Bounds on the magnetization curve of the spin-1/2 Heisenberg antiferromagnet on the square-hexagon-dodecagon lattice, J = (1, 1/2, 3/4)

Spins 1/2 sit on the infinite square-hexagon-dodecagon lattice (4.6.12). Its 2D cell has twelve sites (A1 to A12), and A10(−1,1) is A10 shifted by (−1,1) cells. Each cell's 18 bonds form three symmetry classes:
class 1, J₁ = 1: A1–A4, A2–A3, A5–A6, A7–A9, A8–A11, A10–A12 (making dimers)
class 2, J₂ = 1/2: A1–A2, A3–A4, A5–A11, A6–A8, A7–A10, A9–A12 (making dimers)
class 3, J₃ = 3/4: A1–A5, A2–A10(−1,1), A3–A8(0,1), A4–A9, A6–A7, A11–A12(−1,0) (making dimers)
H = Σ J Sᵢ·Sⱼ − h Σ Sᶻᵢ counts each bond once, with ħ = 1. Bound the ground-state energy per site e at every h ≥ 0, and the field h* at which all spins become polarized.

Decimal bounds and ranges are rounded outwards (lower ends down, upper ends up). Gaps come from the rounded bounds.

Let c₁, c₂, c₃ be the mean of ⟨S·S⟩ over each class, and m that of ⟨Sᶻ⟩. Then e = (1/2)c₁ + (1/4)c₂ + (3/8)c₃ − hm. A piece with total spin T has Tᶻ ≤ T, so any rising line under its levels, plotted against T, is an operator inequality in Tᶻ. Averaged over the piece's symmetry copies, it holds for these means in any state. S₁, S₂, … are a piece's spins as listed, and a sum of spins shares its letter with its quantum number.

The bond A1–A4 has levels −3/4, 1/4 at T = 0, 1, so c₁ ≥ max[−3/4, 2m − 3/4].
The bond A1–A2 likewise gives c₂ ≥ max[−3/4, 2m − 3/4].
The bond A1–A5 likewise gives c₃ ≥ max[−3/4, 2m − 3/4].
(a) On the three-arm star {A1, A2, A4, A5}, K = S₂+S₃+S₄ and T = S₁+K give S₁·K = (1/2)T(T+1) − (1/2)K(K+1) − 3/8. Its lowest level for each T is −3/4, −5/4, 3/4 at T = 0, 1, 2, and Tᶻ averages to 4m. So
  c₁ + c₂ + c₃ ≥ max[−5/4, 8m − 13/4].
(b) On the two-arm star {A1, A4, A5}, K = S₂+S₃ and T = S₁+K give S₁·K = (1/2)T(T+1) − (1/2)K(K+1) − 3/8. Its lowest level for each T is −1, 1/2 at T = 1/2, 3/2, and Tᶻ averages to 3m. So
  c₁ + c₃ ≥ max[−1, (9/2)m − 7/4].
(c) On the square {A1, A3, A2, A4} (opposite corners first), K = S₁+S₂, L = S₃+S₄ and T = K+L give K·L = (1/2)T(T+1) − (1/2)L(L+1) − (1/2)K(K+1). Its lowest level for each T is −2, −1, 1 at T = 0, 1, 2, and Tᶻ averages to 4m. So
  2c₁ + 2c₂ ≥ max[−2, 4m − 2, 8m − 3].

Minimizing e under these, with c₁ ≤ 1/4, c₂ ≤ 1/4, c₃ ≤ 1/4 and |m| ≤ 1/2, gives a broken line:
h | optimal c₁, c₂, c₃ | optimal m | e ≥
0 to 1/4 | −3/4, −1/4, −1/4 | 0 | −17/32
1/4 to 7/4 | −1/2, −1/4, −1/2 | 1/8 | −1/2 − (1/8)h
7/4 to 9/4 | −1/4, −1/4, −1/4 | 1/4 | −9/32 − (1/4)h
above 9/4 | 1/4, 1/4, 1/4 | 1/2 | 9/32 − (1/2)h
As e is concave in h, and its slope is at least −1/2, only the corners need proof, each by a positive combination of the inequalities:
  h = 0: e = (1/8)c₁ + (1/4)(c₁ + c₂ + c₃) + (1/8)(c₁ + c₃) ≥ −3/32 − 5/16 − 1/8 = −17/32
  h = 1/4: e = (1/8)(c₁ − 2m) + (1/4)(c₁ + c₂ + c₃) + (1/8)(c₁ + c₃) ≥ −3/32 − 5/16 − 1/8 = −17/32
  h = 7/4: e = (1/4)(c₁ − 2m) + (3/8)(c₃ − 2m) + (1/4)(c₁ + c₂ − 2m) ≥ −3/16 − 9/32 − 1/4 = −23/32
  h = 9/4: e = (1/2)(c₁ − 2m) + (1/4)(c₂ − 2m) + (3/8)(c₃ − 2m) ≥ −3/8 − 3/16 − 9/32 = −27/32

Trial states give upper bounds. In the cone state the spins have azimuth 0° at A1, 180° at A2, 0° at A3, 180° at A4, 180° at A5, 0° at A6, 180° at A7, 180° at A8, 0° at A9, 0° at A10, 0° at A11, 180° at A12 in every cell, and one polar angle θ. So e ≤ −(9/32) sin²θ + (9/32) cos²θ − (1/2)h cos θ, which is least at cos θ = (4/9)h, up to 1.
State 1 has each class-1 bond at its lowest level with T = Tᶻ = 0: c₁ = −3/4, c₂ = 0, c₃ = 0 and m = 0, so e ≤ −3/8.
State 2 has all spins up: c₁ = 1/4, c₂ = 1/4, c₃ = 1/4 and m = 1/2, so e ≤ 9/32 − (1/2)h.

The pieces are added one at a time below. Gaps are relative to 0.375, the size of the trial energy at h = 0. The last column is what the inequalities allow once e is at most the trial energy, before that is rounded.
h | e ≥ from bonds | with (a) | with (b) | with (c) | e ≤ | gap | m over its saturated value
0 | −0.844 | −0.594 | −0.532 | −0.532 | −0.375 (state 1) | 42% | ≤ 0.40
0.5 | −0.844 | −0.594 | −0.563 | −0.563 | −0.375 (state 1) | 50% | ≤ 0.54
1 | −0.844 | −0.636 | −0.636 | −0.625 | −0.392 (cone) | 62% | ≤ 0.73
1.5 | −0.844 | −0.719 | −0.719 | −0.688 | −0.531 (cone) | 42% | ≤ 0.84
2 | −0.844 | −0.803 | −0.803 | −0.782 | −0.725 (cone) | 15% | 0.22 to 0.95

Above h = 9/4 the lower bound equals the polarized state's energy, so h* ≤ 9/4 = 2.25. The cone is lower than that state up to h = 9/4. So h* = 9/4 exactly.